Rotational levels of ¹¹B⁷⁹Br up to J = 80

For the ¹Σ⁺ state of ¹¹B⁷⁹Br, let ρ = r/(1.903 Å) > 0 be the scaled bond length and z = 1 − 1/ρ. At rotational quantum number J, in cm⁻¹,

H_J = 0.4818(−d²/dρ² + J(J + 1)/ρ²) + V, V = 243800z² − 244000z³ − 58000z⁴ − 81000z⁵ + 3200000z⁶.

The constant B = 0.4818 belongs to the reduced mass 9.6615 u. V was fitted to CCSD(T)/def2-TZVPP energies from 1.65 to 2.33 Å (rms error 2 cm⁻¹ about its unrounded minimum) and made to keep a single well outside that range; the rounded numbers define H_J.

Bound the lowest eigenvalue E(J) for J ≤ 80, and the rotational constant B₀ = 0.4818⟨1/ρ²⟩ of the J = 0 state. All claims are about this model, not about experiment.

Bounds, including the coefficients of linear ones, the range of B₀'s percentage change and any figure marked "at least", are rounded outwards (lower ones down, upper ones up). Gaps and percentages come from the printed numbers.

By Sturm's theorem V ≥ 189140(z − 0.0003)² − 0.08 for all z < 1. The right side is Kratzer's potential, 189140/ρ² − 378166.5/ρ + 189026.5. Its 1/ρ² term joins the centrifugal one, leaving a Coulomb problem at any J. With g = 189140/0.4818 = 392569.531 and n = ½ + √(g + (J + ½)²),

E(J) ≥ 189140·0.9997²·(1 − g/n²) − 0.08.

At J = 0, n = 627.053893 and E ≥ 301.3; at J = 80, n = 632.203871 and E ≥ 3363.5. The curve 188000z², also under V and with its own g = 390203.404, gives a lower bound β on the next level when n is raised by 1.

Trial functions ρ^p exp(−bρ) have rational moments. For J = 0 take p = 711.75 and b = 710, so that (1423.5 − k)⟨zᵏ⁺¹⟩ = (3.5 − 2k)⟨zᵏ⟩ + k⟨zᵏ⁻¹⟩ and ⟨z⟩ = 0.00246, ⟨z²⟩ = 0.000705580, ⟨z³⟩ = 3.21×10⁻⁶, ⟨z⁴⟩ = 1.48×10⁻⁶, ⟨z⁵⟩ = 4.34×10⁻⁹ and ⟨z⁶⟩ = 5.21×10⁻⁹. The kinetic energy is 0.4818·710²/1422.5 = 170.738 and ⟨V⟩ = 172.020 − 0.784 − 0.086 − 0.0004 + 0.017. The sum ε, rounded up below, is an upper bound, and with the variance σ² Temple's lower bound is ε − σ²/(β − ε).

J | Kratzer's bound | p | b | ε | σ² | β | Temple's bound
0 | 301.3 | 711.75 | 710 | 341.91 | 125 | 899.7 | 341.68
20 | 502.9 | 710.34 | 708 | 543.24 | 125 | 1100.4 | 543.01
40 | 1085.8 | 709.05 | 705 | 1126.17 | 124 | 1680.9 | 1125.93
60 | 2043.2 | 706.9 | 700 | 2085.10 | 123 | 2634.2 | 2084.87
80 | 3363.5 | 700.8 | 690 | 3410.82 | 124 | 3948.8 | 3410.58

At J = 80 the gap between the bounds, relative to the rotational energy 3069, is 1.5% with Kratzer's curve (300 ms) and 0.0078% with Temple's (70 ms, given β). Mixing in the powers ρ^(p−2) to ρ^(p+2) gives [3410.75653, 3410.75666], or 4.2×10⁻⁶% (4 ms, given β, p and b), and with ρ^(p−4) to ρ^(p+4) the gap is 3.3×10⁻⁸% (6 ms). Those nine functions give 341.844725 ≤ E(0) ≤ 341.844726, 543.178674 ≤ E(20) ≤ 543.178675, 1126.101364 ≤ E(40) ≤ 1126.101365, 2085.038179 ≤ E(60) ≤ 2085.038180 and 3410.756643 ≤ E(80) ≤ 3410.756644.

H_J is linear in λ = J(J + 1), so E is a minimum of linear functions and concave in λ. It lies above the chord from λ = 0 to 6480, and below the line given by the J = 0 trial function, whose ⟨1/ρ²⟩ is 1420²/(1423.5·1422.5). For all 81 values of J at once,

341.844 + 0.473597λ ≤ E(J) ≤ 341.91 + 0.479771λ.

At J = 40 (λ = 1640) this reads 1118.54308 ≤ E ≤ 1128.73444. The chord loses 7.6 there, against 40 for Kratzer's curve.

B₀ is the slope at λ = 0, so it lies between the slopes of the chords on either side. The operator is just as well defined for the unphysical λ = ±¼. Thirteen functions give E ≥ 341.724783863 at λ = −¼, E ≤ 341.844725503 at 0 and E ≥ 341.964667021 at ¼, so 0.47976607 ≤ B₀ ≤ 0.47976656. Zero-point motion thus changes the rotational constant of ¹¹B⁷⁹Br by −0.4222% to −0.4220%. Dunham's first-order estimate, with ω = 2√(0.4818·243800) and a₁ = −244000/243800 − 2, is B + 3B²(1 + a₁)/ω = 0.479767256, too high by at least 6.9×10⁻⁷.

Concavity also makes the rigid rotor E(0) + B₀λ an upper bound. Its certified excess, beside the usual centrifugal estimate (0.4818²/243800)λ², is:

J | excess | estimate
20 | [0.16779, 0.16801] | 0.167957
40 | [2.55971, 2.56053] | 2.560870
60 | [12.7503, 12.7522] | 12.75446
80 | [39.9722, 39.9754] | 39.98065

At J = 80 the estimate is too high by at least 0.0052.

Gaps and ratios use the printed bounds unless stated. Intermediate decimals and uncertified values are each rounded from full precision.